A ring of 16 squares around 1/6 of a flux quantum

A · · · · ·
B C D E · ·
F ○ G H · ·
I J K L M N
O P · · · ·

A flux f = 1/6 threads the hole ○, and the lettered unit squares are field-free, with Neumann walls. Bound the lowest eigenvalue λ₁ of the continuum magnetic Laplacian.

Bounds, including those on the difference between two levels, are rounded outwards (lower ones down, upper ones up). Gaps and that difference come from the printed bounds.

For an upper bound, let ψ have constant modulus, and let its phase change only across the strips from the hole to the outside: C and F of length 1; GH and JP of length 2. They add like resistors, to Σ1/length = 3, so λ₁ ≤ (π/3)²/(16×3) ≤ 0.0229.

From below, split ψ into its means on the squares and a remainder, which costs at least π². That gives 1/λ₁ ≤ 1/a + 1/π², where a is the lowest level of the squares' graph Laplacian, with the phase π/3 on IJ and OP. Less 0.00952, that matrix has these Gaussian pivots:

square | neighbours | diagonal | pivot
A | B | 0.99048 | 0.990
B | A C F | 2.99048 | 1.981
C | B D | 1.99048 | 1.486
D | C E G | 2.99048 | 2.317
E | D H | 1.99048 | 1.559
F | B I | 1.99048 | 1.250
G | D H K | 2.99048 | 2.411
H | E G L | 2.99048 | 1.651
I | F J O | 2.99048 | 2.167
J | I K P | 2.99048 | 2.529
K | G J L | 2.99048 | 1.979
L | H K M | 2.99048 | 1.475
M | L N | 1.99048 | 1.312
N | M | 0.99048 | 0.228
O | I P | 1.99048 | 1.343
P | J O | 1.99048 | 6.6×10⁻⁵

All 16 are positive, so a > 0.00952 and λ₁ ≥ 0.00951. On Crouzeix–Raviart triangles of diameter h:

h | edges | Liu's bound | linear Ritz | gap/Ritz | time
1 | 109 | 0.0105 | 0.0140 | 25% | 10 ms
1/2 | 410 | 0.0114 | 0.0128 | 11% | 20 ms
1/4 | 1588 | 0.01180 | 0.01235 | 4.5% | 40 ms
1/8 | 6248 | 0.01196 | 0.01218 | 1.8% | 0.1 s

Given Liu's bound on a higher level, Lehmann–Goerisch with quartic elements encloses two.

f | graph bound | given | λ₁ | λ₂ | strips' bound
1/16 | 0.00134 | λ₃ ≥ 0.407 | 0.001724 to 0.001726 | 0.2385 to 0.2387 | π²/3072 ≤ 0.00322
1/8 | 0.00538 | λ₃ ≥ 0.398 | 0.006846 to 0.006847 | 0.2321 to 0.2322 | π²/768 ≤ 0.0129
1/6 | 0.00951 | λ₃ ≥ 0.391 | 0.01206 to 0.01207 | 0.2253 to 0.2254 | π²/432 ≤ 0.0229
1/4 | 0.0208 | λ₃ ≥ 0.378 | 0.02643 to 0.02644 | 0.2066 to 0.2067 | π²/192 ≤ 0.0515
3/8 | 0.0436 | λ₃ ≥ 0.365 | 0.05462 to 0.05463 | 0.1707 to 0.1709 | 3π²/256 ≤ 0.116
7/16 | 0.0544 | λ₃ ≥ 0.362 | 0.06773 to 0.06774 | 0.1550 to 0.1552 | 49π²/3072 ≤ 0.158
1/2 | 0.0596 | λ₃ ≥ 0.361 | 0.07362 to 0.07363 | 0.1482 to 0.1483 | π²/48 ≤ 0.206

At f = 1/2 they avoid crossing by 0.0745 to 0.0747, and the lower quartic state has these probabilities, in percent and uncertified:

 0.5    ·    ·    ·    ·    ·
 0.3  2.1  5.8  8.1    ·    ·
 0.5    ○  7.4  9.3    ·    ·
 2.7  4.8  7.9 10.8 14.2 16.6
 4.1  4.9    ·    ·    ·    ·